Quantum free energy of a two-particle Fermi–Pasta–Ulam chain at T = 1/2

With ħ and Boltzmann's constant 1, H = (p_x² + p_y²)/2 + V on the whole plane, and V = x² − xy + y² + 4x⁴ + 4y⁴ + 4(x − y)⁴. Bound F = −T ln Z, where Z = tr e^(−H/T).

Bounds are rounded outwards (lower ones down, upper ones up), and the gaps between them come from the printed numbers, unless stated otherwise.

Expanded, V = 8x⁴ − 16x³y + 24x²y² − 16xy³ + 8y⁴ + x² − xy + y².

Take a Gaussian state centred at 0 with covariances [7/50, 9/200; 9/200, 7/50] in position and [1400/703, −450/703; −450/703, 1400/703] in momentum. By Wick, ⟨x⁴⟩ ≈ 0.0588, ⟨x³y⟩ ≈ 0.0189, ⟨x²y²⟩ ≈ 0.02365, ⟨xy³⟩ ≈ 0.0189, ⟨y⁴⟩ ≈ 0.0588, ⟨x²⟩ ≈ 0.1400, ⟨xy⟩ ≈ 0.0450 and ⟨y²⟩ ≈ 0.1400, so ⟨H⟩ ≈ 1.9915 + 0.4704 − 0.3024 + 0.5676 − 0.3024 + 0.4704 + 0.1400 − 0.0450 + 0.1400 ≈ 3.1301. The covariances' product has eigenvalues (n + ½)² = 1/4, 1/4, and those Bose occupations give the entropy S = Σ[(n + 1)ln(n + 1) − n ln n] = 0. Any state has ⟨H⟩ − TS ≥ F (Gibbs–Bogoliubov), so F ≤ 3.1301.

Oscillator states |n,m⟩ of frequencies 13/3 and 13/3 have ⟨H⟩ = (108/169)n² + (216/169)nm + (108/169)m² + (3727/1014)n + (3727/1014)m + 3403/1014, whose lowest values are 3.356, 7.671, 7.671, 13.263, 13.263, 13.263. By Peierls's inequality their Boltzmann factors sum to at most Z, so all those with n, m ≤ 17 together give F ≤ 3.3559.

From below, V = (51/11)x² − (59/11)xy + (51/11)y² − 68/121 + P with P = 4(x² − 2/11)² + 4(y² − 2/11)² + 4(x² − 2xy + y² − 3/11)² ≥ 0. Dropping P lowers every level, and leaves a harmonic well with floor −68/121, Hessian [102/11, −59/11; −59/11, 102/11] and ω² = 43/11, 161/11. The floor plus Σ T ln(2 sinh(ω/2T)), about −0.5620 + 0.9789 + 1.9126, gives F ≥ 2.3295.

Golden–Thompson, tr e^(A+B) ≤ tr e^A e^B, puts F above its classical value: Z ≤ (T/2π) ∫e^(−V/T). The first factor is 0.07958, and interval arithmetic puts the integral at most 0.61923, so F ≥ 1.5051.

Jensen's inequality for paths about their centroid (Feynman–Hibbs) smears V with variance 1/(12T) = 1/6 into 8x⁴ − 16x³y + 24x²y² − 16xy³ + 8y⁴ + 13x² − 17xy + 13y² + 7/3. The same formula then bounds Z from below, with an integral of at least 0.0014172, so F ≤ 4.5451.

Another split, picked for its gap in a larger basis, is V = (35/3)x² − (35/3)xy + (35/3)y² − 16/3 + P with P = 4(x² − 2/3)² + 4(y² − 2/3)² + 4(x² − 2xy + y² − 2/3)². Now keep P, and let Π project on the harmonic well's states of few quanta. The levels of ΠHΠ bound F from above. Replacing P by the smaller PΠ(ΠPΠ)⁻¹ΠP (Bazley–Fox) bounds it from below, and changes only finitely many harmonic levels, so the rest sum exactly. Gaps are relative to the estimated mean energy above V's minimum, Δ ≈ 3.11.
quanta | states | F ≥ | F ≤ | gap/Δ | time
1 | 3 | 3.033 | 3.194 | 5.2% | <0.01 s
2 | 6 | 3.079 | 3.117 | 1.2% | <0.01 s
4 | 15 | 3.0898 | 3.0911 | 0.042% | <0.01 s
6 | 28 | 3.09019 | 3.09061 | 0.014% | <0.01 s
8 | 45 | 3.090257 | 3.090321 | 0.0021% | 0.01 s
12 | 91 | 3.0902749 | 3.0902762 | 4.2×10⁻⁵% | 0.03 s
16 | 153 | 3.0902751 | 3.0902752 | 3.2×10⁻⁶% | 0.06 s
With 15 states the first levels lie in [3.0923, 3.0933], [5.76, 5.83], [8.14, 8.25], [8.96, 9.07], [11.35, 11.45], [12.43, 12.73]. With the first split, 45 states would leave an unrounded gap of 0.045% of Δ.

These are the bounds on F over a range of temperatures, with each simple method's parameters chosen anew.
T | harmonic: F ≥ | classical: F ≥ | 153 states | Gaussian: F ≤ | Peierls: F ≤ | Hibbs: F ≤
1 | 2.175 | 1.898 | [3.018, 3.019] | 3.068 | 3.333 | 3.292
1/2 | 2.329 | 1.505 | [3.090, 3.091] | 3.131 | 3.356 | 4.546
1/4 | 2.339 | 1.036 | [3.092, 3.093] | 3.131 | 3.357 | 10.269
1/8 | 2.339 | 0.664 | [3.092, 3.093] | 3.131 | 3.357 | 34.391